Squares of differential operators for a position-dependent mass

(a) On the line, with p = −i d/dx, let H = 3px²p + p² + 2x⁴ − 4x. Enclose E₀, the infimum of ⟨H⟩.
(b) As in (a), with H = 3px²p + p² + 4x⁴ − 4x.
(c) As in (a), with H = 3px²p + p² + 6x⁴ − 4x.

Bounds are rounded outwards (lower ones down, upper ones up). Gaps and percentages come from the rounded numbers as printed.

(a) H is real, so take ψ real. Products are reduced by parts: ∫fψψ′ = −½∫f′ψ².

The squares
  2‖x²ψ + (1/2)ψ′ − (1/2)ψ‖² = ⟨(1/2)p² + 2x⁴ − 2x² − 2x + 1/2⟩
  3‖xψ′‖² = ⟨3px²p⟩
  (1/2)‖ψ′ + 2xψ − ψ‖² = ⟨(1/2)p² + 2x² − 2x − 1/2⟩
add up to ⟨H⟩, so E₀ ≥ 0.

Mixing xψ′ into the squares does better:
  2‖x²ψ + (6/5)xψ′ − (1/20)ψ′ + (3/10)ψ‖² = ⟨(72/25)px²p − (6/25)pxp + (1/200)p² + 2x⁴ − 6x² + (1/5)x − 27/50⟩
  (3/25)‖xψ′ + ψ′ + (10/3)xψ − ψ‖² = ⟨(3/25)px²p + (6/25)pxp + (3/25)p² + (4/3)x² − (8/5)x − 4/25⟩
  (7/8)‖ψ′ + (16/7)xψ − (22/35)ψ‖² = ⟨(7/8)p² + (32/7)x² − (88/35)x − 579/350⟩
  (2/21)‖xψ − (9/20)ψ‖² = ⟨(2/21)x² − (3/35)x + 27/1400⟩
These add up to ⟨H − 467/200⟩, so E₀ ≥ 467/200 > 2.33.

The state e^(−(x − 1/3)²) has ⟨px²p⟩ = 31/36, ⟨p²⟩ = 1, ⟨x⁴⟩ = 475/1296 and ⟨x⟩ = 1/3, so E₀ ≤ 31/12 + 1 + 475/648 − 4/3 = 1933/648 < 2.99.

So 2.33 ≤ E₀ ≤ 2.99, a gap of 18% of the height above the least value of H's Weyl symbol (3.64). Numerically (uncertified) E₀ ≈ 2.754. On the same scale the lower bounds 0.00 and 2.33 miss it by 76% and 12%, and the upper by 6.5%.

(b) The squares
  4‖x²ψ + (3/10)ψ′ − (3/10)ψ‖² = ⟨(9/25)p² + 4x⁴ − (12/5)x² − (12/5)x + 9/25⟩
  3‖xψ′‖² = ⟨3px²p⟩
  (16/25)‖ψ′ + (15/8)xψ − (11/16)ψ‖² = ⟨(16/25)p² + (9/4)x² − (33/20)x − 359/400⟩
  (3/20)‖xψ + (1/6)ψ‖² = ⟨(3/20)x² + (1/20)x + 1/240⟩
add up to ⟨H − 8/15⟩, so E₀ ≥ 8/15 > 0.53.

Mixing xψ′ into the squares does better:
  4‖x²ψ + (27/32)xψ′ − (1/64)ψ′ + (3/16)ψ‖² = ⟨(729/256)px²p − (27/256)pxp + (1/1024)p² + 4x⁴ − (69/8)x² + (1/8)x − 63/128⟩
  (39/256)‖xψ′ + (9/26)ψ′ + (80/39)xψ − (2/39)ψ‖² = ⟨(39/256)px²p + (27/256)pxp + (243/13312)p² + (25/39)x² − (205/312)x − 499/4992⟩
  (51/52)‖ψ′ + (1151/408)xψ − (127/204)ψ‖² = ⟨(51/52)p² + (1324801/169728)x² − (146177/42432)x − 101273/42432⟩
  (777/4352)‖xψ − (50/777)ψ‖² = ⟨(777/4352)x² − (25/1088)x + 625/845376⟩
These add up to ⟨H − 2314/777⟩, so E₀ ≥ 2314/777 > 2.97.

The state e^(−5(x − 1/4)²/4) has ⟨px²p⟩ = 53/64, ⟨p²⟩ = 5/4, ⟨x⁴⟩ = 1273/6400 and ⟨x⟩ = 1/4, so E₀ ≤ 159/64 + 5/4 + 1273/1600 − 1 = 353/100 = 3.53.

So 2.97 ≤ E₀ ≤ 3.53, a gap of 15% of the height above the least value of H's Weyl symbol (3.75). Numerically (uncertified) E₀ ≈ 3.358. On the same scale the lower bounds 0.53 and 2.97 miss it by 75% and 10%, and the upper by 4.6%.

(c) The squares
  6‖x²ψ + (7/30)ψ′ − (4/15)ψ‖² = ⟨(49/150)p² + 6x⁴ − (16/5)x² − (14/5)x + 32/75⟩
  3‖xψ′‖² = ⟨3px²p⟩
  (101/150)‖ψ′ + (210/101)xψ − (34/101)ψ‖² = ⟨(101/150)p² + (294/101)x² − (476/505)x − 10027/7575⟩
  (146/505)‖xψ − (65/146)ψ‖² = ⟨(146/505)x² − (26/101)x + 845/14746⟩
add up to ⟨H − 613/730⟩, so E₀ ≥ 613/730 > 0.83.

Mixing xψ′ into the squares does better:
  6‖x²ψ + (25/36)xψ′ − (1/72)ψ′ + (11/72)ψ‖² = ⟨(625/216)px²p − (25/216)pxp + (1/864)p² + 6x⁴ − (32/3)x² + (1/6)x − 143/288⟩
  (23/216)‖xψ′ + (25/46)ψ′ + (36/23)xψ + (13/46)ψ‖² = ⟨(23/216)px²p + (25/216)pxp + (625/19872)p² + (6/23)x² − (11/46)x − 743/6624⟩
  (89/92)‖ψ′ + (872/267)xψ − (54/89)ψ‖² = ⟨(89/92)p² + (190096/18423)x² − (7848/2047)x − 17215/6141⟩
  (70/801)‖xψ − (15/28)ψ‖² = ⟨(70/801)x² − (25/267)x + 125/4984⟩
These add up to ⟨H − 569/168⟩, so E₀ ≥ 569/168 > 3.38.

The state e^(−5(x − 1/4)²/4) has ⟨px²p⟩ = 53/64, ⟨p²⟩ = 5/4, ⟨x⁴⟩ = 1273/6400 and ⟨x⟩ = 1/4, so E₀ ≤ 159/64 + 5/4 + 3819/3200 − 1 = 12569/3200 < 3.93.

So 3.38 ≤ E₀ ≤ 3.93, a gap of 14% of the height above the least value of H's Weyl symbol (3.87). Numerically (uncertified) E₀ ≈ 3.722. On the same scale the lower bounds 0.83 and 3.38 miss it by 75% and 8.8%, and the upper by 5.4%.